A Delsarte–Yudin test of 24 mutually unbiased bases in dimension 23 as a ground state of exp(−r²) on ℂP²²

N = 552 pure states of a system with 23 levels act as classical particles. Unit vectors x and y have the distance r = √(1 − |⟨x,y⟩|²). The energy E sums exp(−r²) over all 152076 pairs, and E₀ is its minimum. The candidate is all 24 mutually unbiased bases that are known to exist here.

Bounds are rounded outwards (lower ones down, upper ones up).

A vector is orthogonal to the 22 others of its basis, and has squared overlap 1/23 with the 529 in other bases.

With t = |⟨x,y⟩|², a pair has f(t) = exp(t − 1). The zonal polynomials of ℂP²² are P₁ = (23t − 1)/22, P₂ = (300t² − 48t + 1)/253, P₃ = (2925t³ − 975t² + 75t − 1)/2024, … Decimals are calculated from unrounded values, and then rounded.
t | partners n | f | P₁ | P₂ | P₃
0 | 22 | 0.3678794412 | −1/22 | 1/253 | −1/2024
1/23 | 529 | 0.3842270062 | 0 | −25/12167 | 91/279841
So E/N = ½ Σ n f = 105.674717. The candidate's structure factors S_k = 1 + Σ n P_k are S₁ = 0, S₂ = 0, S₃ = 2457/2116, so it's a 2-design. Any configuration's S_k are sums of squares, and for h = Σ c_k P_k,
2E/N = 552c₀ − h(1) + Σ n (f − h) + Σ_(k≥1) c_k S_k.
A bound needs h ≤ f and c₁, c₂, … ≥ 0.

Equality needs h to touch f at each of the candidate's values of t, tangentially except at 0. That takes degree 2, which the design's strength covers. The divided differences of f at 0, 1/23, 1/23 are
order 0: 0.3678794412, 0.3842270062, 0.3842270062
order 1: 0.3759939952, 0.3842270062
order 2: 0.1893592518
Newton's products expand as
t = 1/23 + (22/23) P₁
t(t − 1/23) = 11/6348 + (1474/13225) P₁ + (253/300) P₂
So h = 0.3845551334 + 0.3807515748 P₁ + 0.159692969 P₂. The slack f − h = t(t − 1/23)² f⁽³⁾(ξ)/6 is nonnegative, like every derivative of f.

Hence E₀/N ≥ (552c₀ − h(1))/2 ≈ (552 × 0.3845551334 − 0.9249996772)/2. Both slack sums vanish exactly on the candidate, so it is a ground state, and 105.674716 ≤ E₀/N ≤ 105.674717. Newton's products have no negative coefficient on P₁, P₂, …, so the proof works for every f with nonnegative derivatives: the candidate is universally optimal in Cohn and Kumar's sense.

Lower degrees give 105.6709 (degree 1, contacts at 0.042).